Cutting [5]radialene into fragments: lower bounds in the Hubbard model

The molecule is C₁₀H₁₀, with the SMILES C=C1C(=C)C(=C)C(=C)C1=C. Its 10 carbons, numbered in that order, have one π orbital each, and the 10 bonds are 1–2–3–4, 5–6, 7–8, 9–10, 2–9, 3–5, 5–7 and 7–9. The Hamiltonian is H = −t Σ hᵢⱼ + U Σ nᵢ↑nᵢ↓, where hᵢⱼ = Σσ (c†ᵢσ cⱼσ + h.c.) hops along a bond. Here t = 1 and U = 6, so energies are in units of t.

We bound E₀, the lowest energy of this finite lattice model with 10 π electrons, using interacting pieces of at most six atoms.

Bounds are rounded outwards (lower ones down, upper ones up). Gaps and percentages come from the printed numbers.

From above, the best determinant found, which breaks spin symmetry with |n↑ − n↓| up to 0.95, gives −2.932 and a Lanczos vector of spin 0 over 63,504 determinants gives E₀ ≤ −4.111, with a hopping energy of −7.50. For a lower bound, put xᵢ = nᵢ − 1 and qᵢ = xᵢ²/2. Since Σxᵢ = 0, the on-site terms equal 6Σqᵢ, and any multiple μΣxᵢ can be subtracted. If H is cut into pieces, E₀ is at least the sum of their lowest eigenvalues, each taken over all electron numbers N and spins S (Anderson's bound).

Start with the bonds. Each term is shared equally among those of the 10 pieces that contain it. Here μ = 0. Like pieces share a row.

piece | how many | N, S | energy ≥
−h₁₂ + 6q₁ + 2q₂ | 5 | 2, 0 | −0.8285
−h₂₃ + 2(q₂ + q₃) | 5 | 2, 0 | −1.2361

So E₀ ≥ −5×0.8285 − 5×1.2361 = −10.3230. The pieces' ground states disagree: ⟨q₂⟩ is 0.073 in {1, 2} but 0.138 in {2, 9} (the symmetry-averaged trial state has 0.072). Moving a little of a term to the piece where it contributes the higher energy raises the sum.

The next table tunes the shares, then adds a free-electron piece that spans the whole graph (its minimum is −Σ|one-electron levels|), and then lets overlapping pieces trade terms Sᵢ·Sⱼ, xᵢxⱼ and longer hops that cancel in the sum. Each entry has its own tuned μ. A piece that lies inside a larger one is dropped. A linking piece is a bond that those rings miss, with its neighbours if that makes at most six.

pieces | how many | atoms in each | equal | tuned | free piece | trades | gap/hopping energy | seconds
bonds | 10 | 2 | −10.323 | −10.001 | −8.550 | −8.550 | 59% | 0.1
stars (an atom and its neighbours) | 5 | 4 | −5.558 | −4.449 | −4.449 | −4.449 | 4.5% | 0.3
connected triples | 15 | 3 | −6.713 | −5.962 | −5.962 | −5.873 | 23% | 0.3
pentagons with linking pieces | 6 | 4–5 | −5.799 | −4.449 | −4.449 | −4.388 | 3.7% | 1.6
connected sets of four | 25 | 4 | −6.557 | −4.449 | −4.449 | −4.400 | 3.9% | 1.7
bonds with all their neighbours | 5 | 6 | −5.194 | −4.280 | −4.280 | −4.153 | 0.56% | 4.1

For the bonds with all their neighbours, the three steps remove 84%, 0% and 12% of the equal shares' gap.

Here is a whole certificate on the bonds with all their neighbours, with the shares from the column “trades” rounded. Here μ = 0. One piece is left with no terms. Copies are images under the symmetries of H. A piece's slack is its mean in the symmetry-averaged trial state less its bound.

piece | copies | N, S | energy ≥ | slack
−0.5(h₁₂ + h₃₄) − 0.4h₂₃ + 0.01(h₂₅ + h₃₉) − 0.3(h₂₉ + h₃₅) − 0.02h₅₉ + 3(q₁ + q₄) + 2.98(q₂ + q₃) + 0.02(q₅ + q₉) + 0.42(x₁x₃ + x₂x₄) − 0.42(x₁x₉ + x₄x₅) + 0.64x₂x₃ − 0.32(x₂x₉ + x₃x₅) − 0.08(S₁·S₃ + S₂·S₄) + 0.08(S₁·S₉ + S₄·S₅) − 0.02(S₂·S₃ + S₅·S₉) + 0.01(S₂·S₅ + S₂·S₉ + S₃·S₅ + S₃·S₉) | 5 | 6, 0 | −0.846 | 0.024

So E₀ ≥ −5×0.846 = −4.230. The best entry in the table of all the cuts gives −4.153 ≤ E₀ ≤ −4.111.